Ground state of a quantum graph with one independent loop and six Dirichlet ends

The wires are AB, AD, BC, BE, EF, FG, GH, GI, HJ, IK, IL, JK, LM, LN, AO, EO, FO, HO, JO, KO of length 1. On each, the Hamiltonian is −d²/dx². At an end marked O, ψ = 0. At the vertices A to N, ψ is continuous and its outgoing slopes add up to zero. Bound the lowest level λ₁.

Bounds are rounded outwards (lower ones down, upper ones up), and the tabulated energies are rounded up. Gaps come from the printed bounds.

The total length is 20, and cutting AD, BC, IL, LM or LN would isolate a part from O, so rearrangement onto an interval with one free end gives λ₁ ≥ π²/1600 ≥ 0.00616.

The torsion function w solves −w″ = 1. Its vertex values, named after the vertices, obey Σ(own − neighbour's)/ℓ = Σℓ/2, summed over a vertex's wires, of lengths ℓ:

6A − 2B − 2D = 3
−2A + 6B − 2C − 2E = 3
−2B + 2C = 1
−2A + 2D = 1
−2B + 6E − 2F = 3
−2E + 6F − 2G = 3
−2F + 6G − 2H − 2I = 3
−2G + 6H − 2J = 3
−2G + 6I − 2K − 2L = 3
−2H + 6J − 2K = 3
−2I − 2J + 6K = 3
−2I + 6L − 2M − 2N = 3
−2L + 2M = 1
−2L + 2N = 1

So (A, B, C, D, E, F, G, H, I, J, K, L, M, N) = (552, 724, 819, 647, 516, 539, 816, 526, 1098, 477, 620, 1573, 1668, 1668)/190.

wire | ℓ | w, with x from the first end | maximum | ∫w | ∫w²
AB | 1 | 276/95 + 267x/190 − x²/2 | 3.811 at B | 3.441 | 11.91
AD | 1 | 276/95 + x − x²/2 | 3.405 at D | 3.239 | 10.51
BC | 1 | 362/95 + x − x²/2 | 4.311 at C | 4.144 | 17.19
BE | 1 | 362/95 − 113x/190 − x²/2 | 3.811 at B | 3.346 | 11.30
EF | 1 | 258/95 + 59x/95 − x²/2 | 2.909 at x = 59/95 | 2.860 | 8.18
FG | 1 | 539/190 + 186x/95 − x²/2 | 4.295 at G | 3.649 | 13.49
GH | 1 | 408/95 − 39x/38 − x²/2 | 4.295 at G | 3.615 | 13.26
GI | 1 | 408/95 + 377x/190 − x²/2 | 5.779 at I | 5.120 | 26.40
HJ | 1 | 263/95 + 23x/95 − x²/2 | 2.798 at x = 23/95 | 2.723 | 7.42
IK | 1 | 549/95 − 383x/190 − x²/2 | 5.779 at I | 4.604 | 21.73
IL | 1 | 549/95 + 3x − x²/2 | 8.279 at L | 7.112 | 51.11
JK | 1 | 477/190 + 119x/95 − x²/2 | 62/19 at K | 2.970 | 8.87
LM | 1 | 1573/190 + x − x²/2 | 8.779 at M | 8.612 | 74.19
LN | 1 | 1573/190 + x − x²/2 | 8.779 at N | 8.612 | 74.19
AO | 1 | 276/95 − 457x/190 − x²/2 | 2.905 at A | 1.536 | 3.06
EO | 1 | 258/95 − 421x/190 − x²/2 | 2.716 at E | 1.441 | 2.69
FO | 1 | 539/190 − 222x/95 − x²/2 | 2.837 at F | 1.502 | 2.93
HO | 1 | 263/95 − 431x/190 − x²/2 | 2.768 at H | 1.468 | 2.79
JO | 1 | 477/190 − 191x/95 − x²/2 | 2.511 at J | 1.339 | 2.32
KO | 1 | 62/19 − 105x/38 − x²/2 | 62/19 at K | 1.715 | 3.83

For a positive function, the least value of −w″/w is a lower bound (Barta), so λ₁ ≥ 1/max w ≥ 0.1139. As a trial state, w gives λ₁ ≤ ∫w/∫w² ≈ 73.05/367.4, at most 0.1989.

Grounding one more vertex (ψ = 0 there) gives a lowest level of at most λ₂. The new torsion function peaks at 8.686 for A, 8.582 for B, 8.674 for C, 8.733 for D, 345/41 for E, 47/6 for F, 6 for G, 7.647 for H, 4.009 for I, 7.798 for J, 164/25 for K, 4.107 for L, 4.170 for M and 4.170 for N. With I grounded it has A = 774/281, B = 986/281, C = 2253/562, D = 1829/562, E = 636/281, F = 1001/562, G = 444/281, H = 410/281, J = 729/562, K = 262/281, L = 5/2, M = 3, N = 3 and peaks at C, so Barta gives λ₂ ≥ 0.249.

With more digits, the energy of w is 73.0482/367.396 ≈ 0.198827, and its variance is 20/367.396 − 0.198827² ≈ 0.014905. Temple's bound is 0.198827 − 0.014905/(0.249 − 0.198827), which leaves nothing. Each further step solves −v″ = w and replaces w by v. The table gives its energy and variance, and Temple's bound both with λ₂ ≥ 0.249 and with λ₂ ≥ 0.351, which an exact count of levels proves.

step | upper | variance | lower, with 0.249 | with 0.351 | smaller gap/upper | time so far
1 | 0.1989 | 0.01491 | no bound | 0.1008 | 49% | <1 ms
2 | 0.17105 | 0.00138 | 0.1533 | 0.1633 | 4.5% | 4 ms
3 | 0.165923 | 0.000264 | 0.1627 | 0.1644 | 0.92% | 7 ms
4 | 0.16486 | 5.6×10⁻⁵ | 0.16419 | 0.16455 | 0.19% | 10 ms

With the bound on λ₂ at 2.13 times the last energy, this converges slowly. On a wire of length ℓ, a solution of energy k² is fixed by its end values, which allows an exact count. The number of levels below k² is Σ⌊kℓ/π⌋ plus the number of negative Gaussian pivots of the vertex matrix with diagonal Σ cot kℓ and off-diagonals −1/sin kℓ.

Here every kℓ is below π, so only the pivots count.

k | pivots, A to N | count
0.4056 | 6.99, 6.07, 1.27, 1.15, 4.62, 5.59, 5.84, 5.89, 5.68, 5.86, 4.57, 5.52, 1.16, 0.00040 | 0
0.4057 | 6.98, 6.07, 1.27, 1.15, 4.61, 5.59, 5.84, 5.88, 5.68, 5.85, 4.57, 5.52, 1.16, −0.00021 | 1

The count alone gives 0.164511 ≤ λ₁ ≤ 0.164593. The iteration's best lower bound is sharper, so in all 0.16455 ≤ λ₁ ≤ 0.164593.